Which orbitals give the best lower bound from a few operators: one C–N π bond and one N–N σ bond of the molecule C=NNCF with its H6–C1–N2–N3 dihedral at 55°

The molecule C₂H₅FN₂ (SMILES C=NNCF, with its heavy atoms numbered from the left), turned about its C1–N2 bond so that the dihedral H6–C1–N2–N3 is 55° (from 3°). Bond lengths in Å: C1–N2 1.26; N2–N3 1.34. We keep 4 electrons in 4 atom-centred combinations of RHF/6-31G orbitals, and freeze the other 36. They are 1 = sp(N2→N3), 2 = sp(N3→N2), 3 = p(C1), 4 = p(N2).

Let a_p and b_p remove an up and a down electron from orbital p, and E_pq = a_p†a_q + b_p†b_q. Then H = Σ h_pq E_pq + ½ Σ (pq|rs) (E_pq E_rs − δ_qr E_ps) is defined by these rounded integrals, with h_pq = h_qp and (pq|rs) = (qp|rs) = (rs|pq). Any others are set to zero. That can drop small repulsion integrals, apart from their mean field, which we add to h. With that and the rounding, this H is only a model of the active space. Energies are in millihartree.
h11 = −2196, h22 = −1875, h33 = −1342, h44 = −1917, h12 = −562, h13 = −50, h14 = 17, h23 = 5, h24 = −59, h34 = −131
(11|11) = 947, (11|22) = 556, (11|33) = 340, (11|44) = 720, (22|22) = 937, (22|33) = 262, (22|44) = 425, (33|33) = 589, (33|44) = 349, (44|44) = 735
(12|12) = 14, (13|13) = 2, (14|14) = 68, (23|23) = 3, (24|24) = 3, (34|34) = 5
(11|12) = 9, (11|13) = −9, (11|24) = 2, (11|34) = −20, (22|12) = 11, (22|13) = −6, (22|14) = 10, (22|24) = 12, (22|34) = −16, (33|14) = 8, (33|23) = 2, (33|24) = −2, (33|34) = −5, (44|12) = −8, (44|14) = −3, (44|24) = −4, (44|34) = −13
(12|24) = 2, (12|34) = 2, (13|14) = −4, (14|23) = 3

E₀ is the lowest energy of this finite-basis H for 4 electrons with total spin 0. ⟨H⟩ is linear in the moments γ_pq = ⟨E_pq⟩ and Γ(pq|rs) = ⟨E_pq E_rs⟩ − δ_qr γ_ps, the spin-free one- and two-electron reduced density matrices (RDMs). As H is real, we can take the state to be real, with γ_pq = γ_qp and Γ(pq|rs) = Γ(rs|pq) = Γ(qp|sr). Minimizing ⟨H⟩ over all values of the moments that meet a chosen set of necessary conditions is a semidefinite program, and gives a lower bound (the variational 2-RDM method, or bootstrap).

Our operators are the excitations E_pq, the triplet excitations M_pq = √6 b_p†a_q, the singlet pairs S_pq = b_q a_p + b_p a_q, the triplet pairs T_pq = √6 a_q a_p, the hole pairs S† and T†, and c_p = √2 a_p and c†. The square roots only clear fractions. Averaging a state over all directions of its spin leaves γ and Γ unchanged, so we always do so, for trial states too. Then γ and Γ determine the averages of our operators' products. Normal ordering gives
⟨E_pq†E_rs⟩ = δ_pr γ_qs + Γ(qp|rs)
⟨S_pq†S_rs⟩ = Γ(pr|qs) + Γ(ps|qr)
For holes, add 2δ_pq w_rs + 2δ_rs w_pq − δ_ps w_rq − δ_rq w_ps to each Γ(pq|rs), where w = δ − γ.

The N-representability conditions that we impose are:
- Sum rules, two for the number of electrons and one for the total spin: Σ γ_pp = 4, Σ_r Γ(pq|rr) = 3γ_pq and Σ_r Γ(pr|rq) = 0.
- Box bounds: 0 ≤ γ_pp ≤ 2, 0 ≤ Γ(pp|qq) ≤ 4, and any other γ is within ±1 and Γ within ±2.
- ⟨A†A⟩ ≥ 0 for each single operator A above.
- The square O†O has ⟨O†O⟩ ≥ 0 for every real combination O of the operators in a chosen basis, so that their moment matrix ⟨A†B⟩ is positive semidefinite. It has a block for each type of operator, and the constant 1 counts as type E. Complete blocks give the P (S, T), Q (S†, T†) and G (E, M) conditions.

This H is small enough to diagonalize, so we do that first. To make a trial state, we take the main kets of the exact lowest state, and optimize and round their amplitudes. This trial state, which we don't normalize, gives an upper bound. In its kets, pq creates the singlet pair a_p†b_q† + a_q†b_p†, and pp creates a_p†b_p†.
ψ = 100|12 34⟩ + 83|22 34⟩ + 81|11 34⟩ + 65|12 44⟩ + 62|22 44⟩ + 59|12 33⟩ + 55|11 33⟩ + 49|11 44⟩ + 45|22 33⟩ + 5|11 23⟩ − 5|13 22⟩ + 5|14 23⟩ − 5|24 33⟩ − 3|14 33⟩ − 2|11 22⟩ − 2|33 44⟩
Its energy is U ≈ −5866.677, and its correlation energy, counted from the determinant of its most occupied natural orbitals, is 55. The orbitals hold 0.99, 1.01, 0.97 and 1.03 electrons. By the gap we mean U minus the lower bound, and by a gain or loss a rise or fall of the lower bound. We also solve with complete blocks beforehand, and use that bound and E₀ to judge our progress and decide when to stop.

We start with these operators in the basis:
Complete blocks: M, S, T, T†
The bound is then −5908.3.

A complete block is the same condition in any orbitals, but a few operators are not, and nor are the box bounds. We add up to 14 operators in these orbitals, and then start again in localized orbitals that span the same space. To set that budget, we made a first run in each set of orbitals, not shown here. Each could go past 14 operators while its gap was still large, but had to stop once it had 26 or more. They added 14 and 17 respectively. We took the smallest number, but at least 14. At each step we look for single operators or small groups that would rule out the current minimizer, and shortlist them, mainly by cheap estimates that use ψ. We try each candidate by solving again, and keep the one that raises the bound most per operator. Those that we show or work through are picked afterwards: the winner, and a sample that favours large gains and violations. Choices are made before rounding, and ties or very near ties are broken arbitrarily. Gains, losses and computed bounds follow from the rounded gaps, so a very small gain or loss shows as zero. Moments, matrix entries, weights and other diagnostics are each rounded from unrounded values, so they can disagree in the last digits, or show as zero when small. Numbers are computed in floating point unless they are called proved. Proved bounds are rounded outwards, and the windows between them come from the printed numbers, as do percentages. By the minimizer we mean the optimal moments, taken near their analytic centre if they aren't unique.

The dual solution is a certificate: it writes ⟨H⟩ as the bound plus nonnegative terms, such as weighted squares. A term's slack is its value in ψ, so the slacks add up to the gap and show where the bound, or ψ, falls short. In a tight certificate, an operator's square can therefore have a large weight only if the operator nearly annihilates ψ. A certificate's split into squares isn't unique, so squares that we quote in different places can come from different splits. In tables, O combines the new operators, and perhaps some already in the basis, so that its square has a negative average at the minimizer.

Step 1. The gap is 41.6. We try 7 candidates, and show 3.
Terms with most slack, taking at most one from each block: the square of M13 − 0.87 M24 + 0.73 M23 − 0.62 M14 + … with weight 36 has 11; the square of S12 − 0.91 S22 − 0.46 S11 − 0.43 S14 + … with weight 99 has 5; the square of T14 − 0.65 T24 − 0.39 T34 − 0.29 T12 + … with weight 25 has 3.4.
add | O | ⟨O†O⟩ | in ψ | gain
E11, E33, E34 | E33 − 0.6 E11 − 0.4 E34 | −0.18 | 0.19 | 10.7
E21, E22, E44 | E22 − 0.6 E44 − 0.5 E21 | −0.21 | 0.16 | 20.6
E22, E43, E44 | E44 − 0.6 E22 − 0.4 E43 | −0.19 | 0.19 | 12.7
We keep E21, E22 and E44. The operator E21 − E22 takes an electron from the antibonding combination of sp(N2→N3) and sp(N3→N2), φ1 − φ2 (where φ_p is orbital p), which holds only 0.018 electrons. So its square averages to only 0.047 in ψ, against 1.6 for E21 alone. The new certificate has E21 in the square of E22 − 0.67 E21 − 0.35 E44, with weight 196, and its cross terms with E21 supply −262 of the coefficient −1124 of γ12 in ⟨H⟩.

Step 2. The gap is 21.03. We try 22 candidates, and show 9.
Terms with most slack: the square of E22 − 0.67 E21 − 0.35 E44 with weight 196 has 10; the square of M24 + 0.98 M13 + 0.83 M14 + 0.82 M23 + … with weight 23 has 3.7.
(a) The minimizer has Γ(22|22) = 0.36 (0.43 in ψ) and Γ(12|22) = 0.475 (0.498 in ψ; coefficient 22 in ⟨H⟩, counting every term with this moment). For A = S22† and B = S12†,
⟨A†A⟩ = 4 − 4γ22 + 2Γ(22|22) = 0.724
⟨A†B⟩ = −2γ12 + 2Γ(12|22) = −0.976, ⟨B†B⟩ = 2 − γ11 − γ22 + Γ(11|22) + Γ(12|21) = 1.245
So O = A + 0.8B has ⟨O†O⟩ = −0.041, against 0.0043 in ψ.
Adding S12† and S22† gains 1.12.
(b) The minimizer has γ33 = 0.976 (0.972 in ψ), Γ(33|34) = 0.423 (0.429 in ψ; coefficient −10 in ⟨H⟩), Γ(33|44) = 0.692 (0.709 in ψ), γ34 = 0.906, γ44 = 1.02, Γ(33|33) = 0.261 and Γ(34|43) = 0.69. For O = S33† + 0.7 S34†,
⟨O†O⟩ = [4 − 4γ33 + 2Γ(33|33)] + 0.49[2 − γ33 − γ44 + Γ(33|44) + Γ(34|43)] + 1.4[2Γ(33|34) − 2γ34] = 0.618 + 0.679 − 1.352 = −0.055, against 0.0049 in ψ.
Adding S33† and S34† gains 2.15.
(c) The minimizer has Γ(11|44) = 0.90 (0.99 in ψ) and Γ(22|44) = 1.15 (1.07 in ψ). For A = E12, B = E11, C = E44 and D = E22,
⟨A†A⟩ = γ22 + Γ(12|21) = 1.619
⟨A†B⟩ = γ12 + Γ(11|12) = 1.442, ⟨B†B⟩ = γ11 + Γ(11|11) = 1.370
⟨A†C⟩ = Γ(12|44) = 1.007, ⟨B†C⟩ = Γ(11|44) = 0.896, ⟨C†C⟩ = γ44 + Γ(44|44) = 1.35
⟨A†D⟩ = Γ(12|22) = 0.475, ⟨B†D⟩ = Γ(11|22) = 0.630, ⟨C†D⟩ = Γ(22|44) = 1.147, ⟨D†D⟩ = γ22 + Γ(22|22) = 1.36
So O = A − 0.9B − 0.7C + 0.6D has ⟨O†O⟩ = −0.071, against 0.16 in ψ.
Adding E11 and E12 gains 13.39, and separately they gain 0.00 and 2.70.
Gains from other candidates: E11, E12 and E43 → 13.55; E12 → 2.70; E14 → 0.39; E43 → 3.98; S11† and S12† → 0.65; S11†, S12† and S22† → 2.67.
We keep E11 and E12. The operator E12 − E11 takes an electron from the antibonding combination of sp(N3→N2) and sp(N2→N3), φ2 − φ1, which holds only 0.018 electrons. So its square averages to only 0.051 in ψ, against 1.6 for E12 alone. The new certificate has E12 in the square of E22 − 0.81 E11 + 0.74 E12 − 0.71 E21 + …, with weight 178, and its cross terms with E12 supply −213 of the coefficient −1124 of γ12 in ⟨H⟩.

Step 3. The gap is 7.64. We try 18 candidates, and show 7.
Slack in each block or other part of the certificate, leaving out any that rounds to zero: E 1.0, M 4.5, S 1.5, T 0.3, T† 0.3.
(a) The minimizer has Γ(11|11) = 0.376 (0.405 in ψ), Γ(22|22) = 0.403 (0.429 in ψ), γ11 = 0.9861, γ22 = 1.0136 and Γ(11|22) = 0.601. For O = E11 + E22 − 2,
⟨O†O⟩ = [γ11 + Γ(11|11)] + [γ22 + Γ(22|22)] + 4 + 2Γ(11|22) − 4γ11 − 4γ22 = 1.3621 + 1.4166 + 4.0000 + 1.2020 − 3.9444 − 4.0544 = −0.0181, against 0.0022 in ψ.
Adding the constant gains 1.99.
(b) The minimizer has Γ(11|33) = 1.010 (0.986 in ψ) and Γ(11|11) = 0.376 (0.405 in ψ). For A = E11, B = E22, C = E33 and D = E44,
⟨A†A⟩ = γ11 + Γ(11|11) = 1.362
⟨A†B⟩ = Γ(11|22) = 0.601, ⟨B†B⟩ = γ22 + Γ(22|22) = 1.416
⟨A†C⟩ = Γ(11|33) = 1.010, ⟨B†C⟩ = Γ(22|33) = 0.962, ⟨C†C⟩ = γ33 + Γ(33|33) = 1.237
⟨A†D⟩ = Γ(11|44) = 0.972, ⟨B†D⟩ = Γ(22|44) = 1.075, ⟨C†D⟩ = Γ(33|44) = 0.704, ⟨D†D⟩ = γ44 + Γ(44|44) = 1.338
So O = A + B − C − D has ⟨O†O⟩ = −0.075, against 0.0087 in ψ.
Adding E33 gains 1.99.
Gains from other candidates: E43 → 0.16; S11† and S12† → 0.26; S11†, S12† and S22† → 1.34; S12† and S22† → 0.29; S33† and S34† → 1.75.
We keep the constant.

Steps 4 to 7, showing only what we keep:
step | gap | add | O | ⟨O†O⟩ | in ψ | gain
4 | 5.65 | S12†, S22†, S34†, S44† | S22† + S44† + 0.8 S12† + 0.5 S34† | −0.14 | 0.026 | 0.95
5 | 4.70 | S11† | S11† + 0.8 S12† + 0.8 S44† + 0.46 S34† | −0.015 | 0.012 | 0.22
6 | 4.48 | E14, E23 | E14 + E23 + 0.34 E22 − 0.3 E21 − 0.07 E44 | −0.0068 | 0.061 | 0.37
7 | 4.11 | E31 | E11 + 0.42 E21 − 0.41 E12 + 0.13 E44 + 0.04 E31 − 1.13 | −0.00067 | 0.0011 | 0.21

With 14 operators added, the bound is −5870.58 and the gap is 3.90.

The sum-of-squares certificate for the conditions that we chose, rounded to rational numbers and verified in exact arithmetic, proves E₀ ≥ −5870.58. These are some of its main squares:
weight | operator | slack
385 | E11 + 0.38 E21 − 0.37 E12 − 1.2 + … | 0.31
376 | E22 − 0.42 E21 + 0.41 E12 − 0.87 + … | 0.28
109 | M44 + 0.67 M22 + 0.52 M33 − 0.45 M21 + … | 0.53
The operator E11 − E12 takes an electron from the antibonding combination of sp(N2→N3) and sp(N3→N2), φ1 − φ2, which holds only 0.018 electrons. So its square averages to only 0.051 in ψ, against 1.4 for E11 alone.
The operator E22 − E21 takes an electron from the antibonding combination of sp(N3→N2) and sp(N2→N3), φ2 − φ1, which holds only 0.018 electrons. So its square averages to only 0.047 in ψ, against 1.4 for E22 alone.
The operator M22 − M21 takes an electron from the antibonding combination of sp(N3→N2) and sp(N2→N3), φ2 − φ1, which holds only 0.018 electrons. So its square averages to only 0.061 in ψ, against 1.8 for M22 alone.

With the trial state, we have proved −5870.58 ≤ E₀ ≤ −5866.67, a window of 3.91, or 7.1% of ψ's correlation energy. Our earlier diagonalization gave E₀ ≈ −5866.90, so the lower bound is off by 3.68 and the upper by 0.23.

Now take localized orbitals. In terms of the first set of orbitals χ, they are:
1 = σ(N2–N3) ≈ 0.70χ1 + 0.71χ2
2 = π(C1–N2) ≈ 0.70χ3 + 0.72χ4
3 = π*(C1–N2) ≈ 0.72χ3 − 0.70χ4
4 = σ*(N2–N3) ≈ 0.71χ1 − 0.70χ2
The integrals are rounded afresh, so E₀ may change a little:
h11 = −2594, h22 = −1768, h33 = −1488, h44 = −1477, h12 = −36, h13 = 20, h14 = −171, h23 = 286, h24 = 7, h34 = −59
(11|11) = 782, (11|22) = 419, (11|33) = 444, (11|44) = 734, (22|22) = 495, (22|33) = 500, (22|44) = 428, (33|33) = 526, (33|44) = 458, (44|44) = 743
(12|12) = 19, (13|13) = 19, (14|14) = 193, (23|23) = 157, (24|24) = 16, (34|34) = 23
(11|13) = −18, (11|23) = −132, (11|24) = −9, (11|34) = −3, (22|13) = 3, (22|14) = 93, (22|23) = −37, (22|24) = 3, (22|34) = −4, (33|14) = 93, (33|23) = −36, (33|24) = 2, (33|34) = −6, (44|12) = −2, (44|13) = −14, (44|14) = 6, (44|23) = −140, (44|24) = −6, (44|34) = −5
(12|13) = −16, (12|14) = −8, (12|23) = 8, (12|24) = 15, (12|34) = −18, (13|14) = 6, (13|24) = −15, (13|34) = 17, (14|23) = −54, (14|34) = −5, (23|24) = 3, (24|34) = −17

As before, we first diagonalize H, solve with complete blocks, and make a trial state:
ψ = 100|11 22⟩ − 22|11 33⟩ − 8|22 44⟩ − 2|11 34⟩ − 2|12 34⟩ + 2|33 44⟩ − |12 33⟩ + |14 23⟩
Its energy is U ≈ −5863.805, and its correlation energy, counted from its first ket, is 55. The orbitals hold 1.98, 1.90, 0.10 and 0.02 electrons.

With the same starting basis, the bound is −5905.9.

Steps 1 and 2, showing only what we keep:
step | gap | add | O | ⟨O†O⟩ | in ψ | gain
1 | 42.1 | E14, E32, E41 | E14 − 0.3 E32 + 0.2 E41 | −0.20 | 0.16 | 29.3
2 | 12.80 | E23 | E23 − 0.9 E14 + 0.3 E32 | −0.12 | 0.028 | 4.52

Step 3. The gap is 8.28. We try 22 candidates, and show 10.
Terms with most slack: the square of M12 + 0.2 M13 + 0.19 M14 − 0.15 M33 + … with weight 77 has 2.8; the square of E14 − 0.13 E23 + 0.12 E41 − 0.08 E32 with weight 400 has 0.9; the square of S23 − 0.65 S14 + 0.42 S44 + 0.36 S33 + … with weight 118 has 0.7.
(a) The minimizer has Γ(11|11) = 1.950 (1.981 in ψ) and Γ(33|44) = 0.022 (0.005 in ψ). For A = E11, B = E22, C = E33 and D = E44,
⟨A†A⟩ = γ11 + Γ(11|11) = 3.921
⟨A†B⟩ = Γ(11|22) = 3.783, ⟨B†B⟩ = γ22 + Γ(22|22) = 3.785
⟨A†C⟩ = Γ(11|33) = 0.176, ⟨B†C⟩ = Γ(22|33) = 0.002, ⟨C†C⟩ = γ33 + Γ(33|33) = 0.190
⟨A†D⟩ = Γ(11|44) = 0.002, ⟨B†D⟩ = Γ(22|44) = 0.040, ⟨C†D⟩ = Γ(33|44) = 0.022, ⟨D†D⟩ = γ44 + Γ(44|44) = 0.05
So O = A − B − 0.9C + 0.7D has ⟨O†O⟩ = −0.076, against 0.0072 in ψ.
Adding E11, E22, E33 and E44 gains 2.77.
(b) The minimizer has Γ(11|11) = 1.950 (1.981 in ψ) and Γ(14|14) = −0.22 (−0.16 in ψ; coefficient 193 in ⟨H⟩). For A = S11† and B = S44†,
⟨A†A⟩ = 4 − 4γ11 + 2Γ(11|11) = 0.018
⟨A†B⟩ = 2Γ(14|14) = −0.43, ⟨B†B⟩ = 4 − 4γ44 + 2Γ(44|44) = 3.93
So O = A + 0.1B has ⟨O†O⟩ = −0.029, against 0.0015 in ψ.
Adding S11† and S44† gains 1.32.
(c) The minimizer has Γ(11|14) = 0.009 (0.000 in ψ; coefficient 0 in ⟨H⟩) and Γ(11|11) = 1.950 (1.981 in ψ). For A = S14† and B = S11†,
⟨A†A⟩ = 2 − γ11 − γ44 + Γ(11|44) + Γ(14|41) = 0.0015
⟨A†B⟩ = −2γ14 + 2Γ(11|14) = 0.0103, ⟨B†B⟩ = 4 − 4γ11 + 2Γ(11|11) = 0.018
So O = A − 0.5B has ⟨O†O⟩ = −0.0043, against 0.010 in ψ.
Adding S11† and S14† gains 0.05.
Gains from other candidates: E11, E22 and E44 → 0.12; E44 → 0.06; S11†, S14† and S44† → 1.51; S11†, S22† and S33† → 1.43; S11†, S22†, S33† and S44† → 2.34; S11† and S23† → 0.05; S22† and S33† → 1.03.
We keep E11, E22, E33 and E44. The sum E11 + E44 counts the electrons in σ(N2–N3) and σ*(N2–N3) together, and that number fluctuates much less than its parts: its variance is 0.00094 in ψ, against 0.028 for E11 alone. The new certificate has E11 in the square of E22 − E11 + 0.99 E33 − 0.89 E44 + 0.83 E23 + 0.16 E32 + …, with weight 55, and its cross terms with E11 supply −111 of the coefficient −264 of Γ(11|23) in ⟨H⟩.

Step 4. The gap is 5.51. We try 16 candidates, and show 7.
Terms with most slack: the square of M14 + 0.76 M44 + 0.48 M11 + 0.33 M23 + … with weight 57 has 0.9; the square of S23 − 0.86 S33 − 0.36 S14 − 0.3 S44 + … with weight 77 has 0.9.
(a) The minimizer has Γ(12|12) = −0.016 (0.000 in ψ; coefficient 19 in ⟨H⟩), Γ(13|13) = −0.066 (0.00 in ψ; coefficient 19 in ⟨H⟩), γ11 = 1.979, γ22 = 1.901, γ33 = 0.10, Γ(11|11) = 1.975, Γ(22|22) = 1.898, Γ(23|23) = −0.421 and Γ(33|33) = 0.10. For O = S22† + 0.8 S11† + 0.2 S33†,
⟨O†O⟩ = [4 − 4γ22 + 2Γ(22|22)] + 0.64[4 − 4γ11 + 2Γ(11|11)] + 0.04[4 − 4γ33 + 2Γ(33|33)] + 3.2Γ(12|12) + 0.8Γ(23|23) + 0.64Γ(13|13) = 0.192 + 0.022 + 0.152 − 0.051 − 0.337 − 0.042 = −0.064, against 0.021 in ψ.
Adding S11†, S22† and S33† gains 0.35.
(b) The minimizer has Γ(12|13) = 0.008 (0.000 in ψ; coefficient −32 in ⟨H⟩). For A = S23† and B = S11†,
⟨A†A⟩ = 2 − γ22 − γ33 + Γ(22|33) + Γ(23|32) = 0.0022
⟨A†B⟩ = 2Γ(12|13) = 0.017, ⟨B†B⟩ = 4 − 4γ11 + 2Γ(11|11) = 0.035
So O = A − 0.4B has ⟨O†O⟩ = −0.0058, against 0.0079 in ψ.
Adding S11† and S23† gains 0.02.
(c) The minimizer has Γ(12|34) = 0.049 (0.028 in ψ; coefficient −36 in ⟨H⟩), Γ(34|43) = −0.011 (0.002 in ψ; coefficient 23 in ⟨H⟩), Γ(34|34) = 0.024 (0.000 in ψ; coefficient 23 in ⟨H⟩), γ44 = 0.022, Γ(12|21) = −1.889 and Γ(12|43) = 0.00. For O = E34 − 0.5 E21 − 0.2 E43,
⟨O†O⟩ = [γ44 + Γ(34|43)] + 0.25[γ11 + Γ(12|21)] + 0.04[γ33 + Γ(34|43)] − Γ(12|34) − 0.4Γ(34|34) + 0.2Γ(12|43) = 0.011 + 0.023 + 0.004 − 0.049 − 0.010 + 0.000 = −0.021, against 0.019 in ψ.
Adding E21, E34 and E43 gains 1.87, and separately they gain 0.01, 0.01 and 0.42.
Gains from other candidates: E12 → 0.48; E12, E34 and E43 → 1.72; E12 and E43 → 1.06; E21 and E34 → 0.92.
We keep E21, E34 and E43. The new certificate has E21 in the square of E34 − 0.34 E33 − 0.34 E21 + 0.3 E14 + …, with weight 76, and its cross terms with E21 supply −16 of the coefficient −16 of Γ(12|14) in ⟨H⟩.

Step 5. The gap is 3.64. We try 9 candidates, and show 6.
Slack by part: E 1.41, M 1.52, S 0.57, T 0.07, T† 0.07.
Terms with most slack: the square of E34 − 0.62 E33 + 0.58 E44 − 0.55 E22 + … with weight 79 has 1.1; the square of M44 + 0.98 M11 + 0.5 M23 + 0.48 M13 + … with weight 43 has 0.8; the square of S33 − 0.62 S23 + 0.29 S14 + 0.23 S22 + … with weight 69 has 0.38.
add | O | ⟨O†O⟩ | in ψ | gain
E12 | E12 − 0.8 E34 + 0.5 E21 − 0.3 E43 | −0.0045 | 0.021 | 0.04
E12, E13, E24 | E34 − 0.7 E12 + 0.6 E13 − 0.5 E21 − 0.4 E24 | −0.0080 | 0.023 | 0.34
E13 | E14 + 0.5 E13 + 0.2 E23 + 0.09 E41 | −0.0021 | 0.0010 | 0.16
E42 | E23 + 0.22 E32 − 0.04 E41 + 0.02 E42 | −0.00048 | 0.00076 | 0.06
S11†, S22†, S33† | S22† + 0.8 S11† + 0.2 S33† | −0.053 | 0.021 | 0.18
S11†, S23†, S44† | S11† − S23† + 0.1 S44† | −0.045 | 0.0053 | 0.15
We keep E13, which moves an electron from π*(C1–N2) to σ(N2–N3). Since E13 puts an electron into the nearly full σ(N2–N3), it nearly annihilates ψ, and its square averages to only 0.0011 there. The new certificate has E13 in the square of E34 + E14 + 0.71 E23 + 0.39 E13 − 0.37 E21 + …, with weight 48, and its cross terms with E13 supply −14 of the coefficient −32 of Γ(12|13) in ⟨H⟩.

Step 6. The gap is 3.48. We try 5 candidates, and show 4.
(a) The minimizer has Γ(12|13) = 0.007 (0.000 in ψ; coefficient −32 in ⟨H⟩). For A = S23† and B = S11†,
⟨A†A⟩ = 2 − γ22 − γ33 + Γ(22|33) + Γ(23|32) = 0.0021
⟨A†B⟩ = 2Γ(12|13) = 0.0136, ⟨B†B⟩ = 4 − 4γ11 + 2Γ(11|11) = 0.034
So O = A − 0.4B has ⟨O†O⟩ = −0.0033, against 0.0079 in ψ.
Adding S11† and S23† gains 0.02.
(b) The minimizer has Γ(12|12) = −0.020 (0.000 in ψ; coefficient 19 in ⟨H⟩) and Γ(12|34) = 0.034 (0.028 in ψ; coefficient −36 in ⟨H⟩). For A = E12, B = E34, C = E21 and D = E43,
⟨A†A⟩ = γ22 + Γ(12|21) = 0.0158
⟨A†B⟩ = Γ(12|43) = 0.0021, ⟨B†B⟩ = γ44 + Γ(34|43) = 0.016
⟨A†C⟩ = Γ(12|12) = −0.0196, ⟨B†C⟩ = Γ(12|34) = 0.0344, ⟨C†C⟩ = γ11 + Γ(12|21) = 0.093
⟨A†D⟩ = Γ(12|34) = 0.0344, ⟨B†D⟩ = Γ(34|34) = 0.014, ⟨C†D⟩ = Γ(12|43) = 0.002, ⟨D†D⟩ = γ33 + Γ(34|43) = 0.092
So O = A − 0.7B + 0.5C − 0.3D has ⟨O†O⟩ = −0.0068, against 0.021 in ψ.
Adding E12 gains 0.08.
Gains from other candidates: E24 → 0.03; E42 → 0.05.
We keep E12, which moves an electron from π(C1–N2) to σ(N2–N3). Since E12 puts an electron into the nearly full σ(N2–N3), it nearly annihilates ψ, and its square averages to only 0.017 there. The new certificate has E12 in the square of E14 + 0.58 E23 − 0.44 E34 + 0.41 E12 + 0.22 E21 + …, with weight 40, and its cross terms with E12 supply 7.2 of the coefficient 19 of Γ(12|12) in ⟨H⟩.

Step 7. The gap is 3.40. We try 3 candidates.
add | O | ⟨O†O⟩ | in ψ | gain
E24 | E12 + 0.7 E24 − 0.4 E43 + 0.1 E21 | −0.0020 | 0.012 | 0.10
E31 | E23 − 0.95 E14 + 0.26 E32 − 0.12 E41 − 0.015 E31 | −0.00020 | 0.0015 | 0.06
E42 | E23 + 0.22 E32 − 0.04 E41 + 0.02 E42 | −0.00036 | 0.00076 | 0.07
We keep E24, which moves an electron from σ*(N2–N3) to π(C1–N2). The new certificate has E24 in the square of E14 + 0.62 E12 − 0.55 E34 + 0.47 E24 + …, with weight 41, and its cross terms with E24 supply 23 of the coefficient 30 of Γ(12|42) in ⟨H⟩.

With 14 operators added, the bound is −5867.11 and the gap is 3.30.

The sum-of-squares certificate for the conditions that we chose, rounded to rational numbers and verified in exact arithmetic, proves E₀ ≥ −5867.11. These are some of its main squares:
weight | operator | slack
112 | E23 − 0.37 E44 + 0.35 E22 − 0.35 E11 + … | 0.17
94 | S33 + 0.23 S22 − 0.19 S23 + 0.17 S44 + … | 0.36
78 | E33 − 0.98 E44 − 0.95 E11 + 0.95 E22 + … | 0.72

With the trial state, we have proved −5867.11 ≤ E₀ ≤ −5863.80, a window of 3.31, or 6.0% of ψ's correlation energy. Our earlier diagonalization gave E₀ ≈ −5864.36, so the lower bound is off by 2.75 and the upper by 0.56.

Each set of orbitals has its own trial state, and complete blocks would leave them gaps of 1.887 and 2.224. So to compare them, we give how far each gap is above that:
operators added, at most | atom-centred orbitals | localized orbitals
0 | 39.7 | 39.9
3 | 19.14 | 10.58
6 | 3.76 | 6.06
8 | 3.76 | 3.29
11 | 2.59 | 1.42
14 | 2.01 | 1.08